Free energy of the three-level solid-on-solid model on the kagome lattice

The infinite kagome lattice has sites A, B and C in each cell (x,y). The bonds are A–B, A–B(−1,0), A–C, A–C(0,−1), B–C, B–C(1,−1) and their translates, where a bare letter means cell 0. Each site has a height h = 0 to 2, with steps gᵢⱼ = |hᵢ − hⱼ|, and eᵢ is 1 at either wall (h = 0 or 2) and 0 between them. The Boltzmann weight has a factor (2/3)^gᵢⱼ for each bond and 3^eᵢ for each site. Z sums these weights on a box of N sites with free boundaries. Bound p = lim (ln Z)/N, which is −βf per site.

Bounds are rounded outwards (lower ones down, upper ones up). Gaps and percentages come from the printed numbers.

Give the states 0, 1, 2 independent probabilities (5/6, 1/10, 1/15) on every site. By Gibbs–Bogoliubov, p is at least any state's entropy plus its mean log weight, here 0.56273 + 0.80444 ln(2/3) + (9/10) ln 3, so p ≥ 1.2253.

Order the sites by y, then x, then letter, and write the weight as a product of one factor W per site, which depends on that site and on a few earlier ones, its shield. Summing over the last site turns its W into a number R(shield), and so on backwards, so each site multiplies Z by between min R and max R. Moving a positive factor from some sites in one W to their translates in another leaves p unchanged, and can make R more even. Each site is numbered 0, and its shield 1, 2, … is the first k of its list.
A: B(−1,0), C(0,−1), C(1,−1), C(−1,0), C(2,−1), C(−2,0), C(3,−1)
B: A, C(1,−1), C(2,−1), C(−1,0), C(3,−1), C(−2,0), C(4,−1)
C: B, A, C(−1,0), C(2,−1), C(−2,0), C(1,−1), C(3,−1)
Shield states are listed up to reflecting the heights.

With nothing moved, only the sites that interact with site 0 matter.
A: W = (2/3)^(g₀₁ + g₀₂) · 3^e₀, so R(00) = 3 + 4/9 + 16/27 = 109/27, R(01) = R(10) = 2 + 2/3 + 8/9 = 32/9, R(02) = 2×4/3 + 4/9 = 28/9, R(11) = 2×4/3 + 1 = 11/3.
B: W = (2/3)^(g₀₁ + g₀₂) · 3^e₀, so R(00) = 3 + 4/9 + 16/27 = 109/27, R(01) = R(10) = 2 + 2/3 + 8/9 = 32/9, R(02) = 2×4/3 + 4/9 = 28/9, R(11) = 2×4/3 + 1 = 11/3.
C: W = (2/3)^(g₀₁ + g₀₂) · 3^e₀, so R(00) = 3 + 4/9 + 16/27 = 109/27, R(01) = R(10) = 2 + 2/3 + 8/9 = 32/9, R(02) = 2×4/3 + 4/9 = 28/9, R(11) = 2×4/3 + 1 = 11/3.
Hence 28/9 × 28/9 × 28/9 ≤ e^(3p) ≤ 109/27 × 109/27 × 109/27, and 1.134 ≤ p ≤ 1.396.

At k = 2, move factors from 1 of B to 0 of A; 1,2 of A to 0,2 of B and 1,2 of C to 0,1 of B.
A: W = (2/3)^(g₀₁ + g₀₂) · 3^e₀ · (5/6)^e₀ · (10/9)^g₁₂, so R(00) = 5/2 + 4/9 + 40/81 = 557/162, R(01) = R(10) = 50/27 + 20/27 + 200/243 = 830/243, R(02) = 2×1000/729 + 400/729 = 800/243, R(11) = 2×10/9 + 1 = 29/9.
B: W = (2/3)^(g₀₁ + g₀₂) · 3^e₀ · (6/5)^e₁ · (9/10)^g₀₂ · (10/11)^g₀₁, so R(00) = 3.600 + 0.436 + 0.476 = 4.512, R(01) = 2.1600 + 0.7273 + 0.7934 ≈ 3.681, R(02) = 1.2960 + 0.4364 + 1.3223 ≈ 3.055, R(10) = 1.818 + 0.600 + 0.655 = 3.073, R(11) = 2×1.091 + 1 = 3.182.
C: W = (2/3)^(g₀₁ + g₀₂) · 3^e₀ · (11/10)^g₁₂, so R(00) = 3 + 4/9 + 16/27 = 109/27, R(01) = R(10) = 11/5 + 11/15 + 44/45 = 176/45, R(02) = 2×121/75 + 121/225 = 847/225, R(11) = 2×4/3 + 1 = 11/3.
Hence, rounding outwards, 29/9 × 3.054 × 11/3 ≤ e^(3p) ≤ 557/162 × 4.513 × 109/27, and 1.195 ≤ p ≤ 1.380.

At k = 3, move factors from 1 of A to 0 of B; 2 of B to 0 of C; 1 of C to 0 of B; 1,2 of A to 0,2 of B; 2,3 of A to 3,0 of C; 1,2 of B to 0,3 of A and 1,2 of C to 0,1 of B.
A: W = (2/3)^(g₀₁ + g₀₂) · 3^e₀ · (23/24)^e₁ · (9/8)^g₁₂ · (29/28)^g₂₃ · (13/15)^g₀₃, so R(000) = 3.671, R(001) = 3.532, R(002) = 3.322, R(010) = 3.624, R(011) = 3.418, R(012) = 3.315, R(020) = 3.539, R(021) = 3.462, R(022) = 1.215 + 0.467 + 1.617 = 3.299, R(100) = 3.651, R(101) = 2.0196 + 0.7768 + 0.8976 = 3.694, R(102) = 3.583, R(110) = 3.316, R(111) = 3.311.
B: W = (2/3)^(g₀₁ + g₀₂) · 3^e₀ · (24/23)^e₀ · (13/14)^e₂ · (22/21)^e₀ · (8/9)^g₀₂ · (15/13)^g₁₂ · (10/11)^g₀₁, so R(000) = R(001) = R(002) = 3.0453 + 0.3335 + 0.3928 ≈ 3.772, R(010) = R(011) = R(012) = 2.242 + 0.699 + 0.824 = 3.765, R(020) = R(021) = R(022) = 1.424 + 0.444 + 1.489 = 3.357, R(100) = R(101) = R(102) = 2.1295 + 0.6349 + 0.7478 ≈ 3.512, R(110) = R(111) = 2×1.178 + 1 = 3.356.
C: W = (2/3)^(g₀₁ + g₀₂) · 3^e₀ · (14/13)^e₀ · (21/22)^e₁ · (28/29)^g₀₃ · (11/10)^g₁₂, so R(000) = 3.0839 + 0.4096 + 0.5679 ≈ 4.061, R(001) = 3.990, R(002) = 3.894, R(010) = 3.874, R(011) = 3.854, R(012) = 3.789, R(020) = R(022) = 1.658 + 0.496 + 1.546 = 3.700, R(021) = 3.716, R(100) = 4.059, R(101) = 4.038, R(102) = 3.970, R(110) = 3.740, R(111) = 3.773.
Hence, rounding outwards, 3.299 × 3.355 × 3.700 ≤ e^(3p) ≤ 3.695 × 3.772 × 4.062, and 1.237 ≤ p ≤ 1.346.

Next, arbitrary moved factors are optimized for each side separately, the lower one by a local search. The upper bound is then the Markov entropy decomposition, which replaces the entropy per site by that of a site given its shield. Gaps are relative to Δ = p − 1.1102, the gain over uniformly random states, which is 0.190 at the midpoint of the best bounds.
k | shield states | p ≥ | p ≤ | gap/Δ | time
2 | 15 | 1.265 | 1.356 | 48% | 0.2 s
3 | 42 | 1.282 | 1.317 | 18% | 0.2 s
4 | 123 | 1.289 | 1.311 | 12% | 0.2 s
5 | 366 | 1.2956 | 1.3053 | 5.1% | 0.7 s
6 | 1,095 | 1.2973 | 1.3025 | 2.7% | 9 s
7 | 3,282 | 1.2991 | 1.3009 | 0.95% | 27 s

Adding C(3,−1) for A, C(4,−1) for B and C(3,−1) for C at k = 7 divides the gap by 2.9, while adding C(−1,0) for A, C(−1,0) for B and C(2,−1) for C at k = 4 removes 37% of it. The Bethe approximation, 1.2730, lies 14% of Δ below the best lower bound. At k = 5, the upper bound is 1.396 with nothing moved, 1.3836 with one-site factors, 1.3060 with pairs, 1.3054 with triples and 1.3053 with four-site factors, as with all factors.

The local distribution that attains the k = 7 upper bound has, uncertified, ⟨gᵢⱼ⟩ = 0.571 and ⟨eᵢ⟩ = 0.872, against 0.402 and 0.900 in the product state. With the weight 3^(eᵢ) changed to w^(eᵢ), the bounds on p are these.
w | product state ≥ | k = 5 ≥ | k = 5 ≤
3/2 | 0.651 | 0.7452 | 0.7490
2 | 0.870 | 0.9591 | 0.9653
5/2 | 1.062 | 1.1402 | 1.1484
3 | 1.225 | 1.2956 | 1.3053
4 | 1.490 | 1.550 | 1.563
5 | 1.700 | 1.755 | 1.769
8 | 2.152 | 2.198 | 2.214